Raising a 2-RDM bound without knowing the answer: 8 electrons in 7 orbitals of triplet oxyallyl with its O–C2 bond stretched to 1.70 Å

Triplet oxyallyl (C₃H₄O, SMILES O=C([CH2])[CH2], with its heavy atoms numbered from the left), with its O–C2 bond stretched from 1.25 to 1.70 Å. It lies in the yz plane. Bond lengths in Å: C2–C3, C2–C4 1.43. We keep 8 electrons in 7 localized ROHF/6-31G* orbitals of the triplet, and freeze the other 22. Filled in the mean field: 1 = πx(C3–C2–C4), 2 = py(O), 3 = σ(O–C2). Half filled: 4 = px(C3) − px(C4), 5 = px(O). Empty: 6 = σ*(O–C2), 7 = πx*(C3–C2–C4).

H = Σ h_pq E_pq + ½ Σ (pq|rs)(E_pq E_rs − δ_qr E_ps), where E_pq = a_p†a_q + b_p†b_q, and a and b annihilate up and down electrons. Our bounds are for this finite model, defined by these rounded integrals, with h_pq = h_qp, (pq|rs) = (qp|rs) = (rs|pq) and all others zero. All energies are in millihartree.
h11 = −2501, h22 = −3790, h33 = −3999, h44 = −1933, h55 = −3772, h66 = −3198, h77 = −2180, h15 = −262, h17 = 358, h36 = −410, h57 = −196
(11|11) = 398, (11|22) = 244, (11|33) = 327, (11|44) = 340, (11|55) = 250, (11|66) = 375, (11|77) = 410, (22|22) = 777, (22|33) = 593, (22|44) = 189, (22|55) = 698, (22|66) = 507, (22|77) = 247, (33|33) = 692, (33|44) = 234, (33|55) = 590, (33|66) = 612, (33|77) = 342, (44|44) = 375, (44|55) = 193, (44|66) = 264, (44|77) = 357, (55|55) = 774, (55|66) = 506, (55|77) = 253, (66|66) = 623, (66|77) = 402, (77|77) = 444
(12|12) = 1, (13|13) = 11, (14|14) = 91, (15|15) = 16, (16|16) = 13, (17|17) = 96, (23|23) = 39, (25|25) = 38, (26|26) = 21, (27|27) = 1, (35|35) = 37, (36|36) = 183, (37|37) = 12, (45|45) = 6, (46|46) = 1, (47|47) = 96, (56|56) = 21, (57|57) = 12, (67|67) = 21
(11|15) = −19, (11|17) = −59, (11|36) = −74, (11|57) = −6, (22|15) = 71, (22|17) = −40, (22|36) = 183, (22|57) = 61, (33|15) = 52, (33|17) = −87, (33|36) = 80, (33|57) = 40, (44|15) = −28, (44|17) = 33, (44|36) = −43, (44|57) = −21, (55|15) = 80, (55|17) = −38, (55|36) = 183, (55|57) = 69, (66|15) = 30, (66|17) = −112, (66|36) = −4, (66|57) = 32, (77|15) = −21, (77|17) = −62, (77|36) = −88, (77|57) = −7
(12|25) = 5, (12|27) = 1, (13|16) = −10, (13|35) = 11, (13|37) = −10, (13|56) = 5, (13|67) = 13, (14|23) = −7, (14|26) = 1, (14|45) = −22, (14|47) = 88, (15|17) = −6, (15|36) = 33, (15|57) = 12, (16|37) = 11, (16|56) = 2, (16|67) = −15, (17|36) = 44, (17|57) = −13, (23|26) = 25, (23|45) = 1, (23|47) = −5, (25|27) = 4, (26|47) = 1, (35|37) = −3, (35|56) = 25, (35|67) = 8, (36|57) = 25, (37|56) = 2, (37|67) = −15, (45|47) = −23, (56|67) = 3

We want a good lower bound on the energy E of the lowest triplet, and will compare with a trial state only at the end. The variational 2-RDM (two-electron reduced density matrix) lower bound, or bootstrap, is a semidefinite program. Its unknowns are the one- and two-body moments (expectation values), and it minimizes ⟨H⟩ under conditions that the true state meets. The moments that it finds, the minimizer, need not be those of any state. They can be taken real, and averaged over spin rotations and the changes of orbitals' signs that leave H unchanged. For an open shell, averaging over rotations makes the program smaller but the bound weaker. We start with the sum rules ⟨N⟩ = 8, ⟨E_pq N⟩ = 8⟨E_pq⟩ and ⟨S²⟩ = 2, and with ⟨O†O⟩ ≥ 0 for every O that removes two electrons (the P condition), adds two (Q) or moves one (G). At each step we try further conditions, going on to larger ones, up to a limit, if none gains much. We shortlist them by their results, and from that list keep the cheapest that gains at least two thirds as much as the best.

For orbital 1, say, α1 = a1†a1, β1 = b1†b1, α1′ = 1 − α1, n1 = E11, m1 = 2 − n1, q1 = n1 − 1, S1 is its spin, and z1, s1 and d1 project on zero, single and double occupation. Numbers are computed in floating point unless they are called proved. Proved bounds are rounded outwards. Unproved energies and gains can be off by 1 in their last digit, as we round them so that they add up. Working uses the printed numbers, an expectation value given without working uses the unrounded moments, and a 0 may be a small number rounded.

Step 1. P, Q and G give −15349.948. We show a few of the moments, rounded, in units of 10⁻⁴.
moment | meaning | minimizer
m1 | holes in πx(C3–C2–C4) | 1137
n7 | electrons in πx*(C3–C2–C4) | 1059
n6 | electrons in σ*(O–C2) | 656
m1n7 | holes in πx(C3–C2–C4) times electrons in πx*(C3–C2–C4) | 1825
m3n6 | holes in σ(O–C2) times electrons in σ*(O–C2) | 1164
m1n6 | holes in πx(C3–C2–C4) times electrons in σ*(O–C2) | 445
S4·S5 | spin correlation of orbital 4 and px(O) | 2413
S1·S4 | spin correlation of πx(C3–C2–C4) and orbital 4 | −254
S4·S7 | spin correlation of orbital 4 and πx*(C3–C2–C4) | −247
E71² | a pair from πx(C3–C2–C4) to πx*(C3–C2–C4) | −3223
E63² | a pair from σ(O–C2) to σ*(O–C2) | −2856
E71E63 | electrons from πx(C3–C2–C4) to πx*(C3–C2–C4) and from σ(O–C2) to σ*(O–C2) | −1376

Erdahl's T1 condition is ⟨O†O + OO†⟩ ≥ 0 for any sum O of products of three annihilators. The three-body terms cancel. T2 is like T1, but for products of a creator followed by two annihilators. The negative eigenvalues of the whole T1 matrix, over spin orbitals, add up to −3308 in those units, with most weight on products of the orbitals 147 (20%), 346 (12%), 157 (8%) and 167 (7%). Those of T2 add up to −14881, led by 7†47 (7%), 7†17 (6%), 1†14 (5%) and 1†17 (5%).

To find the numbered tests, we scan thousands of simple inequalities at the minimizer, and pick a few that it breaks, favouring short ones with a large estimated gain.

(1) An odd number of electrons in orbital 4 leaves a net spin. With Y = q4 and T = 2 S3 − S4 + 2 S6, Y + 2Tz is odd, so its square is at least 1, and averaging over rotations gives 3Y² + 4T² ≥ 3.
⟨Y²⟩ = ⟨1 − s4⟩ = 10000 − 9885 = 115
⟨T²⟩ = ⟨3 s3 + ¾ s4 + 3 s6 − 4 S3·S4 + 8 S3·S6 − 4 S4·S6⟩ = 3(146) + ¾(9885) + 3(94) − 4(144) + 8(−69) − 4(124) ≈ 6510
⟨3Y² + 4T² − 3⟩ = 3(115) + 4(6510) − 30000 = −3615, which is impossible.

(2) The spin of orbital 4 can couple to σ(O–C2) only while that holds one electron, and S3·S4 is −¾ in a singlet and ¼ in a triplet. So S3·S4 ≤ ¼ s3.
⟨¼ s3 − S3·S4⟩ = ¼(146) − 144 = −107.5, which is impossible.

Braces limit O to some orbitals. Three sets in braces give the orbitals for each of O's three factors. Doublet or quartet limits O to that spin. We can ask that a few orbitals have a positive reduced density matrix, with only the electron numbers and spins that the other orbitals can complete. Its higher moments are new unknowns, shared with any other condition on those orbitals.
A condition's cost is its number of Lagrange multipliers: one for an equation or inequality, and r(r + 1)/2 for each spin block with r rows, which makes 3724 for P, Q and G. Its least eigenvalue is that of its matrix at the current minimizer, in the moments' units, with a row for each distinct product of operators. Its gain is the rise in the bound when we add it and solve again. A density matrix has a row for each allowed state. Higher moments are chosen to make the least eigenvalue as large as possible, even where kept conditions share them.
To search for good orbitals for a type of condition, we estimate the gains of many choices, solve with up to three of the most promising, and list the best. Other candidates may just take the orbitals of a numbered test. In all we solve with 14 conditions, and list 8.
condition | cost | least eigenvalue | gain
density matrix of {3,4} | 15 | −54 | 0.242
(2) for every choice of orbitals | 42 | – | 0.698
density matrix of {3,5,6} | 104 | −9.0 | 2.416
density matrix of {3,4,6} | 104 | −19 | 1.074
(1) for every choice of orbitals | 105 | – | 0.528
T2 on {1,2,4,5,7}†{3}{3,6} | 135 | −184 | 2.465
quartet T2 on {1,4,5,7} | 300 | −202 | 1.080
doublet T1 on {1,3,4}{4,6,7}{1,3,6,7} | 666 | −193 | 4.373
We keep doublet T1 on {1,3,4}{4,6,7}{1,3,6,7}, and the bound rises to −15345.575.

Step 2. From here on we mostly pick moments that have changed a lot, or that a test below depends on.
moment | meaning | last minimizer | minimizer
m2 | holes in py(O) | 279 | 641
m3 | holes in σ(O–C2) | 633 | 568
q5 | excess electrons in px(O) | 312 | 677
S2·S4 | spin correlation of py(O) and orbital 4 | 60 | 155
E71 | an electron from πx(C3–C2–C4) to πx*(C3–C2–C4) | 83 | 98

The negative eigenvalues of T1 add up to −1518, led by 147 (14%), 136 (11%), 356 (11%) and 247 (7%). Those of T2 add up to −6972, led by 5†36 (5%), 7†47 (5%), 6†36 (5%) and 3†36 (4%).

(3) While py(O) holds one electron, the other orbitals have spin ½ or 3/2, to make 1 in all. Then S2·S = ½(S² + S2² − (S − S2)²) is 1 or −½. So S2·S ≤ s2.
⟨S2·S⟩ = ⟨¾ s2 + S1·S2 + S2·S3 + S2·S4 + S2·S5 + S2·S6 + S2·S7⟩ = ¾(590) + 104 + (−1) + 155 + 12 + 3 + 99 = 814.5
⟨s2 − S2·S⟩ = 590 − 814.5 = −224.5, which is impossible.

(4) This tests the amplitude for moving a pair from py(O) to σ*(O–C2) with the T1 operators u = a3a6b6, v = a3a5b5 and w = a2b2a3, writing (u,v) for ⟨u†v + vu†⟩.
(u,u) = ⟨α3α6β6 + α3′α6′β6′⟩ = ⟨½ m3 + d6 − ½ m3n6⟩ = ½(568) + 257 − ½(1058) = 12
(v,v) = ⟨α3α5β5 + α3′α5′β5′⟩ = ⟨½ + ½ q5 − ½ s5 − ½ m3q5⟩ = 5000 + ½(677) − ½(9290) − ½(101) = 643
(w,w) = ⟨α2β2α3 + α2′β2′α3′⟩ = ⟨1 − m2 − ½ m3 + z2 + ½ m2m3⟩ = 10000 − 641 − ½(568) + 26 + ½(23) = 9112.5
(u,v) = ⟨a6†b6†b5a5⟩ = ⟨½ E65²⟩ = ½(−224) = −112
(u,w) = ⟨a6†b6†b2a2⟩ = ⟨½ E62²⟩ = ½(−899) = −449.5
(v,w) = ⟨a5†b5†b2a2⟩ = ⟨½ E52²⟩ = ½(−2) = −1
For O = 20u + 3v + w, (O,O) = 400(12) + 9(643) + 9112.5 + 120(−112) + 40(−449.5) + 6(−1) = −11726.5, which is impossible.

The stability condition is ⟨[O†, [H, O]]⟩ ≥ 0 for every combination O of the E_pq, which keeps N and S and so can't lower the energy.
We solve with 14 conditions, and list 9.
condition | cost | least eigenvalue | gain
(4) alone | 1 | – | 0.098
(3) for every choice of orbitals | 7 | – | 0.421
quartet T2 on {3,5,6} | 45 | −36 | 0.276
T1 on {3}{2,5,6}{2,5,6} | 51 | −29 | 0.144
T2 on {1,2,4,5,7}†{3}{3,6} | 135 | −91 | 0.691
T2 on {3,5,6}†{3,6}{3,5,6} | 345 | −116 | 0.930
doublet T1 on {1,3,6}{1,5,7}{3,5,6,7} | 666 | −98 | 1.447
density matrix of {2,3,5,6} | 878 | −2.6 | 2.827
stability condition | 1225 | – | 0.000
We keep the density matrix of {2,3,5,6}, and the bound rises to −15342.748.

Step 3.
moment | meaning | last minimizer | minimizer
m1n7 | holes in πx(C3–C2–C4) times electrons in πx*(C3–C2–C4) | 1667 | 1685
S3·S5 | spin correlation of σ(O–C2) and px(O) | 24 | −13
S4·S7 | spin correlation of orbital 4 and πx*(C3–C2–C4) | −280 | −286
S6·S7 | spin correlation of σ*(O–C2) and πx*(C3–C2–C4) | −29 | −3
E51 | an electron from πx(C3–C2–C4) to px(O) | 1082 | 1072

The negative eigenvalues of T1 add up to −1522, led by 147 (16%), 247 (10%), 136 (9%) and 157 (7%). Those of T2 add up to −6259, led by 7†47 (7%), 1†14 (6%), 4†17 (5%) and 7†36 (4%).

(5) This tests the amplitude for moving an electron from πx(C3–C2–C4) to px(O) with the T1 operators u = a1a4a7, v = a1a4a5 and w = a4a5a7.
(u,u) = ⟨α1α4α7 + α1′α4′α7′⟩ = ⟨¼ m1 + ¼ n7 − ¼ m1q4 − ¼ m1n7 + ¼ q4n7 + ⅓ S1·S4 + ⅓ S1·S7 + ⅓ S4·S7⟩ = 4
(v,v) = ⟨α1α4α5 + α1′α4′α5′⟩ = ⟨¼ + ¼ q4 + ¼ q5 − ¼ m1q4 − ¼ m1q5 + ¼ q4q5 + ⅓ S1·S4 + ⅓ S1·S5 + ⅓ S4·S5⟩ = 3188
(w,w) = ⟨α4α5α7 + α4′α5′α7′⟩ = ⟨¼ − ¼ q4 − ¼ q5 + ¼ q4q5 + ¼ q4n7 + ¼ q5n7 + ⅓ S4·S5 + ⅓ S4·S7 + ⅓ S5·S7⟩ = 3082
(u,v) = ⟨−a7†a5α1′ + a7†a5α4⟩ = ⟨⅙ E75 − ⅙ E75m1 + ⅙ E75q4 − ⅙ E71E15 − ⅙ E45E74⟩ = −192
(u,w) = ⟨a5†a1 − a5†a1α4 − a5†a1α7⟩ = ⟨⅓ E51 − ⅙ E51q4 − ⅙ E51n7 + ⅙ E41E54 + ⅙ E71E57⟩ = 269
(v,w) = ⟨−a7†a1 + a7†a1α4 + a7†a1α5⟩ = ⟨−⅙ E71 + ⅙ E71q4 + ⅙ E71q5 − ⅙ E41E74 − ⅙ E51E75⟩ = 833
For O = 10u + v − w, (O,O) = 100(4) + 3188 + 3082 + 20(−192) − 20(269) − 2(833) = −4216, which is impossible.

Three-positivity is ⟨O†O⟩ ≥ 0 for every O with terms of degree one and three, with the three-body moments as new unknowns.
We solve with 16 conditions, and list 9.
condition | cost | least eigenvalue | gain
(5) with any coefficients | 6 | −42 | 0.167
T1 on {1,4,5,7} | 220 | −42 | 1.002
quartet T2 on {1,4,5,7} | 300 | −85 | 0.326
doublet T1 on {1,3,6}{1,5,7}{3,5,6,7} | 666 | −62 | 1.077
T2 on {1,5,7}†{4,7}{1,4,5} | 681 | −85 | 0.491
density matrix of {1,4,5,7} | 878 | −3.4 | 2.705
doublet T1 on {1,5,7}{1,6,7}{1,3,4,6} | 990 | −59 | 1.090
three-positivity on {1,5,7} | 1094 | −43 | 0.618
stability condition | 1225 | – | 0.000
We keep the density matrix of {1,4,5,7}, and the bound rises to −15340.043.

Step 4.
moment | meaning | last minimizer | minimizer
m2 | holes in py(O) | 603 | 131
q5 | excess electrons in px(O) | 667 | 180
s5 | px(O) singly occupied | 9300 | 9764
q5n7 | excess electrons in px(O) times electrons in πx*(C3–C2–C4) | 360 | −3
E71E36 | electrons from πx(C3–C2–C4) to πx*(C3–C2–C4) and from σ*(O–C2) to σ(O–C2) | 271 | 214

The negative eigenvalues of T1 add up to −848, led by 136 (18%), 157 (11%), 356 (8%) and 366 (6%). Those of T2 add up to −3407, led by 7†36 (8%), 5†36 (7%), 6†36 (6%) and 3†36 (5%).

(6) This tests the amplitude for moving two electrons from σ(O–C2) and σ*(O–C2) to px(O) and πx*(C3–C2–C4) with the T1 operators u = b3a5a6, v = a5b5a7, w = a1a3b6 and x = a1b3a6.
(u,u) = ⟨β3α5α6 + β3′α5′α6′⟩ = ⟨¼ m3 + ¼ n6 − ¼ m3q5 − ¼ m3n6 + ¼ q5n6 − ⅓ S3·S5 − ⅓ S3·S6 + ⅓ S5·S6⟩ = 40
(v,v) = ⟨α5β5α7 + α5′β5′α7′⟩ = ⟨½ − ½ q5 − ½ s5 + ½ q5n7⟩ = 26
(w,w) = ⟨α1α3β6 + α1′α3′β6′⟩ = ⟨½ n6 + ¼ m1m3 − ¼ m1n6 − ¼ m3n6 + ⅓ S1·S3 − ⅓ S1·S6 − ⅓ S3·S6⟩ = 16
(x,x) = ⟨α1β3α6 + α1′β3′α6′⟩ = ⟨½ n6 + ¼ m1m3 − ¼ m1n6 − ¼ m3n6 − ⅓ S1·S3 + ⅓ S1·S6 − ⅓ S3·S6⟩ = 45
(u,v) = ⟨−a7†b5†b3a6⟩ = ⟨−⅓ E53E76 − ⅙ E73E56⟩ = 48
(u,w) = 0
(u,x) = ⟨a5†a1β3′ − a5†a1α6⟩ = ⟨⅓ E51m3 − ⅙ E51n6 − ⅙ E53E31 + ⅙ E61E56⟩ = −33
(v,w) = 0
(v,x) = 0
(w,x) = ⟨−a3†b6†b3a6⟩ = ⟨⅔ S3·S6⟩ = −27
For O = 2u − 2v + w + x, (O,O) = 4(40) + 4(26) + 16 + 45 − 8(48) + 4(0) + 4(−33) − 4(0) − 4(0) + 2(−27) = −245, which is impossible.

We solve with 26 conditions, and list 12. From a long list like this one we also drop some at random, but never the best of all.
condition | cost | least eigenvalue | gain
(6) alone | 1 | – | 0.057
T1 on {1,5}{3,5}{6,7} | 126 | −35 | 0.089
doublet T1 on {3,6,7}{1,3,5,6}{3,5,6,7} | 630 | −56 | 0.943
doublet T1 on {1,3,5}{1,5,6,7}{3,5,6,7} | 741 | −66 | 0.976
density matrix of {1,3,5,6} | 878 | −1.3 | 1.215
doublet T1 on {1,5,7}{1,6,7}{1,3,4,6} | 990 | −51 | 0.457
T2 on {1,3,5,6,7}†{3,5,6}{3,5,6} | 1155 | −87 | 0.441
quartet T2 on {1,3,5,6,7} | 1275 | −45 | 0.311
T1 on {1,3,4,5,6,7} | 2695 | −67 | 1.207
T2 on {1,3,5,6,7}†{3,5,6}{1,3,5,6} | 3315 | −91 | 0.675
three-positivity on {1,3,5,6} | 5732 | −36 | 0.687
all of T1 | 6958 | −68 | 1.470
We keep the density matrix of {1,3,5,6}, and the bound rises to −15338.828.

Step 5.
moment | meaning | last minimizer | minimizer
m2 | holes in py(O) | 131 | 352
n6 | electrons in σ*(O–C2) | 550 | 531
q5 | excess electrons in px(O) | 180 | 399
z3 | σ(O–C2) empty | 200 | 194
E75 | an electron from px(O) to πx*(C3–C2–C4) | −610 | −523

The negative eigenvalues of T1 add up to −534, led by 356 (14%), 367 (10%), 136 (9%) and 157 (9%). Those of T2 add up to −1928, led by 5†36 (9%), 7†36 (8%), 6†36 (6%) and 6†56 (5%).

(7) This tests the amplitude for moving a pair from πx(C3–C2–C4) to σ(O–C2) with the T1 operators u = a3b3a6, v = a1b1a6, w = a2b2a6 and x = a3b5a7.
(u,u) = ⟨α3β3α6 + α3′β3′α6′⟩ = ⟨½ n6 + z3 − ½ m3n6⟩ = 7
(v,v) = ⟨α1β1α6 + α1′β1′α6′⟩ = ⟨½ n6 + z1 − ½ m1n6⟩ = 394
(w,w) = ⟨α2β2α6 + α2′β2′α6′⟩ = ⟨½ n6 + z2 − ½ m2n6⟩ = 250
(x,x) = ⟨α3β5α7 + α3′β5′α7′⟩ = ⟨¼ m3 + ¼ n7 − ¼ m3q5 − ¼ m3n7 + ¼ q5n7 − ⅓ S3·S5 + ⅓ S3·S7 − ⅓ S5·S7⟩ = 372
(u,v) = ⟨a3†b3†b1a1⟩ = ⟨½ E31²⟩ = 42
(u,w) = ⟨a3†b3†b2a2⟩ = ⟨½ E32²⟩ = 31
(u,x) = ⟨a7†b5†b3a6⟩ = ⟨⅓ E53E76 + ⅙ E73E56⟩ = −40
(v,w) = ⟨a2†b2†b1a1⟩ = ⟨½ E21²⟩ = 3
(v,x) = 0
(w,x) = 0
For O = 11u − v − w + x, (O,O) = 121(7) + 394 + 250 + 372 − 22(42) − 22(31) + 22(−40) + 2(3) − 2(0) − 2(0) = −617, which is impossible.

We solve with 9 conditions, and list 7.
condition | cost | least eigenvalue | gain
(7) alone | 1 | – | 0.057
(7) with any coefficients | 10 | −4.9 | 0.069
three-positivity on {3,4,6} | 1094 | −1.5 | 0.002
stability condition | 1225 | – | 0.000
all of T1 | 6958 | −46 | 0.944
T2 on {1,3,5,6,7}†{1,3,5,6}{1,3,6,7} | 7945 | −85 | 0.618
quartet T2 | 10878 | −30 | 0.145
We keep all of T1, and the bound rises to −15337.884.

We stop here, as the conditions' gains have become small next to their total so far.

How much is still missing? The bound has risen by 12.064, while the sum of T2's negative eigenvalues, in units of 10⁻⁴, has gone from −14881 to −333. But that sum can't see what T2 itself misses, so a small one doesn't mean a small gap. To know, we need an upper bound.
A configuration lists the number of electrons in each orbital. The upper bound comes from a trial state, here the lowest triplet eigenvector, at −15335.497. Its main configurations, with their weights rounded down, are 2221100 88.4%, 1221101 5.9%, 0221102 1.8%, 2201120 1.6%, 2211110 0.49%, 1221200 0.39%. So the gap was 14.451 and is now 2.387, with 83% of it closed.

T2′ extends T2 by letting each of its two squares add its own single annihilators, on any of the same orbitals, to O.
These five additions cost 10258. Leaving out each addition in turn would lose 0.000, 0.494, 1.695, 0.689 and 0.944. So doublet T1 on {1,3,4}{4,6,7}{1,3,6,7} could now be dropped. For comparison, P, Q and G would leave 6.232 with all of T1 at a cost of 6958, or 0.875 with all of T2′ at a cost of 74781.

For the member of the multiplet with Sz = S, which S₊ annihilates, instead of the average over rotations, P, Q and G alone would cost 10675 and leave an energy gap of 5.177.

For the conditions that we kept, the Lagrange multipliers write H as a constant plus terms with nonnegative expectation values (a sum-of-squares certificate, too long to print). Rounding them and the trial state, checking in exact arithmetic and rounding the result outwards proves −15337.884 ≤ E ≤ −15335.497.
Evaluating the certificate in the trial state shows where the remaining gap is, rounded so as to add up: 0.070 in P, 0.397 in Q, 0.806 in G, 0.099 in the density matrix of {2,3,5,6}, 0.301 in the density matrix of {1,4,5,7}, 0.243 in the density matrix of {1,3,5,6} and 0.471 in all of T1. The other condition has under 0.001.